Two electrons in a harmonic trap with a barrier, in one dimension

Two electrons (ħ = m = 1) move in the continuum on the whole line, in the potential v(x) = 0.125x² + exp(−(x − 0.25)²/0.25). They have the softened Coulomb repulsion w(r) = 2/√(r² + 0.0625). E is the lowest singlet, and E′ the lowest triplet.

Bounds, including those on v, orbital energies and Onsager's cost, are rounded outwards (lower ones down, upper ones up). Gaps come from the printed numbers.

Cutting the line at ±7 with Neumann conditions can only lower E, and v ≥ 6.125 outside. With one or two electrons out there, their repulsion dropped and the rest bounded as below, the energy is at least 0.499 + 6.125 = 6.624 or 2 × 6.125 = 12.250. So a lower bound for |x| < 7 holds on the whole line, up to 6.624.

Inside the cuts, orbitals 1 to 4 have energies of at least 0.499, 0.804, 1.385, 1.809. Dropping w gives E ≥ 2 × 0.499 = 0.998.

Onsager: w is positive definite, so the two electrons with countercharges 0.4 and 0.4 at −1.5 and 1.75 have energy ≥ 0, self-terms included. In place of their repulsion, v gains 0.4w(|x + 1.5|) + 0.4w(|x − 1.75|), at a cost of ½(2 + 0.4² + 0.4²)w(0) + 0.16w(3.25) ≤ 9.379. The new levels inside the cuts give E ≥ 2 × 1.964 − 9.379 = −5.451, worse than dropping w.

A preliminary trial state gives E ≤ 2.07. Bazley's inequality w ≥ P[P(w + c)⁻¹P]⁻¹P − c holds for any projection P and shift c > 0. If P keeps the orbital products with energy under the cutoff 2.07 + c, all others stay at or above 2.07, and a finite matrix gives the bound. For the orbitals (1,1) alone, ⟨w⟩ ≈ 2.561 would become 1/0.4717 − 0.5 ≈ 1.620 at c = 0.5. The cutoff 2.57 keeps six singlets and gives 2.065. The best trial state's main configurations in the first eight orbitals have these uncertified weights.
orbitals | energy | in that matrix's lowest state | in the best trial state
(1,1) | 2 × 0.499 = 0.998 | 0.3824 | 0.3800
(2,2) | 2 × 0.804 = 1.608 | 0.3089 | 0.3090
(1,2) | 0.499 + 0.804 = 1.303 | 0.1525 | 0.1525
(1,3) | 0.499 + 1.385 = 1.884 | 0.1473 | 0.1476
(2,3) | 0.804 + 1.385 = 2.189 | 0.0052 | 0.0052
(1,4) | 0.499 + 1.809 = 2.308 | 0.0037 | 0.0037
(2,4) | 0.804 + 1.809 = 2.613 | left out | 0.0018
all others | – | under 0.0005 | 0.0002

Rayleigh–Ritz with walls at ±7 gives upper bounds, and gaps are relative to w's effect, 1.07.
c | cutoff | Neumann states | lower | upper | gap | time
0.5 | 2.57 | 6 | 2.0653 | 2.0707 | 0.50% | 30 ms
2 | 4.07 | 16 | 2.06573 | 2.06611 | 0.036% | 30 ms
5 | 7.07 | 52 | 2.06583 | 2.06598 | 0.014% | 30 ms
10 | 12.07 | 135 | 2.065871 | 2.065927 | 0.0052% | 40 ms
30 | 32.07 | 462 | 2.0658903 | 2.0658988 | 0.00079% | 0.19 s
At the fixed cutoff 12.07, c = 0.5 gives 2.065743, c = 5 gives 2.065840, c = 10 gives 2.065871 and c = 11 gives only the omitted states' 12.07 − 11 = 1.07. Altogether 2.0658903 ≤ E ≤ 2.0658988.

The same method encloses the other state.
state | bound without w (inside the cuts) | main orbitals and weight | lower | upper | minus E
lowest triplet | 1.303 | (1,2), 90% | 2.0702606 | 2.0702689 | [0.0043618, 0.0043786]

Other repulsions give:
w | E | E′ − E
0.2/√(r² + 0.0625) | [1.21887, 1.21890] | [0.17289, 0.17293]
0.5/√(r² + 0.0625) | [1.44140, 1.44145] | [0.07639, 0.07646]
1/√(r² + 0.0625) | [1.68936, 1.68940] | [0.02494, 0.02500]
3/√(r² + 0.0625) | [2.39119, 2.39121] | [0.00100, 0.00104]